Two qubits, and two modes with transverse coupling

With Pauli matrices X, Y, Z and untruncated oscillators a and b, in units of a's quantum,
H = Z₁ + Z₂ + a†a + b†b + 0.6(X₁ + X₂)(a + a†) + 0.4(X₁ + X₂)(b + b†).
Bound the ground energy E from below, by sums of squares and by constraints on the ground state's moments.

Bounds are rounded outwards (lower ones down, upper ones up). Gaps and percentages come from the printed numbers, unless stated otherwise.

H is real and commutes with Z₁Z₂(−1)^(a†a + b†b) and the relabelling (2 → 1, 1 → 2). A Ritz state with up to 16 quanta gives E ≤ −2.681150, which is S ≈ 0.681 below the uncoupled level at −2.000. Dropping the squares A†A with A = 0.6(X₁ + X₂) + a and A†A with A = 0.4(X₁ + X₂) + b leaves −1.04 + Z₁ + Z₂ − 1.04X₁X₂, so E ≥ −3.2943, a gap of 0.90 S.

Any other squares A†A may be dropped too, if what remains acts on the qubits alone. Letting A combine a, a†, b, b† and qubit operators of the same symmetry gives −2.7871, closing 83% of that gap. Further terms in A, the best pair first, with the runners-up in brackets:
X₁X₂a and X₁X₂a†: −2.7305, 92% closed (in their place, the pair with Z₁Z₂a would reach about −2.7409 and that with Y₁Y₂a −2.7497).
X₁X₂b and X₁X₂b†: −2.6929, 98% closed (in their place, the pair with Z₁Z₂b would reach about −2.7208 and that with Y₁Y₂b −2.7235).
Y₁Y₂a and Y₁Y₂a†: −2.6910, 98% closed (in their place, the pair with Z₁Z₂a would reach about −2.6910 and that with Y₁Y₂b −2.6920).
(i(X₁Y₂a + Y₁X₂a)) and (i(X₁Y₂a† + Y₁X₂a†)): −2.6860, 99% closed (in their place, the pair with (Z₁a + Z₂a) would reach about −2.6864 and that with Y₁Y₂b −2.6900).

Pruned and rounded, such a certificate is H = R + Σ Qᵢⱼvᵢ†vⱼ, with Q positive semidefinite and given by its lower triangle:
v = (X₁ + X₂, i(Y₁ + Y₂), X₁Z₂ + Z₁X₂, i(Y₁Z₂ + Z₁Y₂), a, a†, b, b†, X₁X₂a, X₁X₂a†),
Q = [0.555; −0.325, 0.334; 0.095, −0.079, 0.032; −0.052, 0.066, −0.015, 0.015; 0.275, −0.126, 0.041, −0.007, 0.351; 0.186, −0.245, 0.065, −0.052, 0.049, 0.203; 0.318, −0.102, −0.026, −0.021, −0.082, −0.025, 0.966; 0.082, −0.102, 0.026, −0.021, 0.025, 0.082, 0, 0.034; 0.302, −0.082, 0.069, −0.006, 0.149, 0.043, 0.061, 0.018, 0.332; −0.163, 0.188, −0.05, 0.039, −0.043, −0.149, −0.018, −0.061, −0.049, 0.114].
Expanding reproduces H's terms with oscillators, for example:
X₁a: 0.275 + 0.186 + 0.302 − 0.163 = 0.6
X₁b: 0.318 + 0.082 = 0.4
a†a: 0.351 + 0.203 + 0.332 + 0.114 = 1
b†b: 0.966 + 0.034 = 1
iY₁a: 0.126 − 0.245 + 0.069 + 0.05 = 0
iY₁b: 0.102 − 0.102 = 0
X₁Z₂a: 0.082 − 0.188 + 0.041 + 0.065 = 0
iY₁Z₂a: 0.007 − 0.052 + 0.006 + 0.039 = 0
X₁Z₂b: −0.026 + 0.026 = 0
iY₁Z₂b: 0.021 − 0.021 = 0
What remains is R = −2.223 − 0.002(Z₁ + Z₂) − 0.526X₁X₂ − 0.524(Y₁Y₂ + Z₁Z₂), whose lowest eigenvalue gives E ≥ −2.752. This short version closes 88% of the first gap.

Allowing every A that is linear in the oscillators is the same as minimizing ⟨H⟩ over moments of degree 2 with all ⟨A†A⟩ ≥ 0, and gives −2.6856. An eigenstate also has ⟨[H, O]⟩ = 0, which that optimum violates. Of the most violated cases, these four gain most, with shares from unrounded bounds:
[H, X₁Z₂a] = −0.6Z₂ − 0.6iX₁Y₂ − X₁Z₂a + 2iY₁Z₂a − 1.2i(X₁Y₂a² + X₁Y₂a†a) − 0.8i(X₁Y₂ab + X₁Y₂b†a) has the mean −0.13. Imposed alone, it closes 21% of what is left.
[H, X₁Z₂b] = −0.4Z₂ − 0.4iX₁Y₂ − X₁Z₂b + 2iY₁Z₂b − 1.2i(X₁Y₂ab + X₁Y₂a†b) − 0.8i(X₁Y₂b² + X₁Y₂b†b) has the mean −0.088. Imposed alone, it closes 14% of what is left.
[H, iY₁a] = −0.6Z₁ − 0.6iY₁X₂ + 2X₁a − iY₁a − 1.2(Z₁a² + Z₁a†a) − 0.8(Z₁ab + Z₁b†a) has the mean 0.13. Imposed alone, it closes 8.8% of what is left.
[H, X₁X₂a²] = −1.2(X₁a + X₂a) − 2X₁X₂a² + 2i(X₁Y₂a² + Y₁X₂a²) has the mean 0.23. Imposed alone, it closes 7.5% of what is left.
A ground state has ⟨O†[H, O]⟩ ≥ 0 as well, since O cannot lower its energy. The cases that limit the fourth moments are
O = a²: ⟨1.2(X₁a†²a + X₂a†²a) + 2a†²a²⟩ ≤ 0.
O = ab: ⟨0.4(X₁a†b†a + X₂a†b†a) + 0.6(X₁a†b†b + X₂a†b†b) + 2a†b†ab⟩ ≤ 0.
O = b²: ⟨0.8(X₁b†²b + X₂b†²b) + 2b†²b²⟩ ≤ 0.

In the table O runs over the products whose commutator fits the degree, and ⟨Oᵢ†[H, Oⱼ]⟩ is a positive matrix.
constraints | moments | lower bound | gap/S | time
degree 2: squares | 46 | −2.6856 | 0.0065 | 20 ms
and [H, O] | 46 | −2.6825 | 0.0020 | 20 ms
and O†[H, O] | 46 | −2.68172 | 8.4e-4 | 60 ms
degree 4: squares alone | 197 | −2.6856 | 0.0065 | 0.2 s
and O†[H, O] for O = a², ab, b² | 197 | −2.6839 | 0.0040 | 0.2 s
and [H, O] | 197 | −2.68149 | 5.0e-4 | 0.2 s
and O†[H, O] | 197 | −2.681193* | 6.3e-5 | 0.8 s
*Proved, but the solver was too inaccurate to tell whether these constraints give more.
Squares of degree 4 alone gain nothing, as their quartic terms cannot cancel. The solver's residuals are bounded with the ground state's ‖aᵏψ‖ ≤ 1.2ᵏ and ‖bᵏψ‖ ≤ 0.8ᵏ, which follow from taking those powers for O. Maximizing ⟨H⟩ under the last row's constraints gives E ≤ −2.681121 with no trial state.

With ⟨H⟩ held below the Ritz bound, the sixth row encloses these moments of the equal mixture of ground states:
moment | first row's optimum (uncertified) | proved
⟨Z₁⟩ | −0.602 | [−0.618, −0.609]
⟨X₁a⟩ | −0.773 | [−0.75, −0.73]
⟨X₁b⟩ | −0.515 | [−0.496, −0.486]
⟨a²⟩ | 0.928 | [0.87, 0.90]
⟨a†a⟩ | 0.829 | [0.75, 0.78]
⟨b†b⟩ | 0.369 | [0.334, 0.344]